Sum-rule bounds on the π polarizability of 1,2,4,5-tetrazine

1,2,4,5-Tetrazine, C₂H₂N₄, is the planar ring N–N–CH–N–N–CH, numbered 1 to 6 in that order. The ring atoms lie on a circle in the yz plane, with z pointing from its centre to the middle of N1–N2 and numbers increasing from +z towards +y, and outside bonds are radial. Its bonds, and their symmetric copies, are N1–N2 = 1.31, N2–C3 = 1.33 and C–H = 1.09 Å. Ĥ is the Coulomb Hamiltonian of 6 π electrons (36 more are frozen) in 6 orbitals: π₁² π₂² π₃² of Hartree–Fock (RHF) in cc-pVDZ, and the 3 virtual π combinations closest to the STO-3G space. Its rounded integrals define a finite-basis problem, not the continuum one. Energies are in Eh, with totals counted from E(RHF) = −294.611 Eh. The Fock levels are π₁ −0.645, π₂ −0.489, π₃ −0.436 (31% each on C3 and C6), π₄ 0.112, π₅ 0.164 (35% each on C3 and C6) and π₆ 0.373 (19% each on C3 and C6). Percentages are uncertified weights of orbitals on atoms and, below, of vectors in excitations i → a of the RHF determinant (only the largest are listed).

ψ is the lowest of 52 ¹Ag states (in D₂h). An excited state n, at ω above it, has strength s = |⟨n|Y|ψ⟩|², where Y sums the electrons' coordinates. Bound α_yy = 2Σs/ω, and likewise α_zz, in atomic units, from the sums m_k = Σsωᵏ, which are expectation values in ψ, and a sharp floor under ω. Bounds are rounded outwards. Widths are taken from the printed bounds; other table entries, intermediate steps and diagnostics use unrounded values.

Y takes ψ into 43 excited ¹B₂u states, as 48% π₃ → π₅ and 43% π₂ → π₄. The lowest (63% π₃ → π₅) has ω ≥ Δ = 0.414. Both ψ and Δ come from an untimed diagonalization, and are then verified. The sums are m₀ = 3.76141, m₁ = 1.73110, m₂ = 0.822598 and m₃ = 0.415371. Putting every ω at Δ gives Unsöld's α_yy ≤ 2m₀/Δ = 7.5228/0.414 ≈ 18.2. The mean is a₁ = m₁/m₀ = 0.46023, so by convexity α_yy ≥ 7.5228/0.46023 ≈ 16.34. With the variance b₁² = m₂/m₀ − a₁² ≈ 0.00689, the worst case is a 2×2 matrix with elements a₁, b₁ and a* that has one level at Δ. That needs a* = 0.414 + 0.00689/(0.46023 − 0.414) ≈ 0.563, so α_yy ≤ 7.5228/(0.46023 − 0.00689/0.5629) ≈ 16.80. From m₃ the true element is a₂ ≈ 0.9603, and 7.5228/(0.46023 − 0.00689/0.9603) ≈ 16.604 is a lower bound again. In general the sums through m_2k fix k Lanczos steps, and α_yy = 2m₀/(a₁ − b₁²/(a₂ − b₂²/…)). As the derivatives of 1/ω alternate in sign, this is too low when cut off after a_k (Gauss), and too high when closed by the a* that puts a pole at Δ (Radau):
k | a_k | b_k | a* | α_yy ≥ | ≤ | width/middle
1 | 0.4602 | 0.08298 | 0.5629 | 16.34 | 16.80 | 2.8%
2 | 0.9603 | 0.1799 | 0.4955 | 16.604 | 16.624 | 0.12%
3 | 1.321 | 0.3619 | 0.5727 | 16.6114 | 16.6130 | 0.0096%

The 3 steps take 0.4 ms. At k = 2, Gauss puts the rounded strengths 3.666 at 0.447 and 0.096 at 0.974, and Radau 1.332 at 0.414, 2.360 at 0.469 and 0.070 at 1.033. The uncertified spectrum's main lines are 0.156 at 0.414 (63% π₃ → π₅), 3.49 at 0.447 (59% π₂ → π₄) and 0.0449 at 0.954 (32% π₁ π₂ → π₄ π₅). Radau's pole at Δ gives 39% of its bound, but the real level only 4.5% of α_yy. The upper side has 59% of the unrounded slack. The oscillator strengths sum to 2m₁ = 3.46, against 6 active electrons.

Z takes ψ into 40 excited ¹B₁u states, as 54% π₃ → π₄ and 35% π₂ → π₅. The lowest (49% π₃ → π₄) has ω ≥ Δ = 0.230. Here m₀ = 3.714, so α_zz ≤ 7.427/0.230 ≈ 32.3, and then:
k | a_k | b_k | a* | α_zz ≥ | ≤ | width/middle
1 | 0.4646 | 0.08475 | 0.2606 | 15.9 | 17.0 | 6.7%
2 | 0.6940 | 0.3959 | 0.5916 | 16.35 | 16.59 | 1.5%
3 | 0.7036 | 0.3528 | 1.341 | 16.528 | 16.572 | 0.27%

By each table's last row, the difference α_yy − α_zz lies in [0.0394, 0.0850], and its sign is settled at k = 2. At a frequency ν < 0.414, 2/ω becomes 1/(ω − ν) + 1/(ω + ν). At k = 3, the ν² coefficient of α_yy lies in [82.621, 82.717], and α_yy(ν) in:
ν | k = 1 | k = 2 | k = 3
0.12 | [17.53, 18.19] | [17.883, 17.919] | [17.8938, 17.8972]
0.25 | [23.1, 25.4] | [24.09, 24.31] | [24.136, 24.164]
0.37 | [46.2, 73.6] | [52.4, 58.7] | [52.8, 54.1]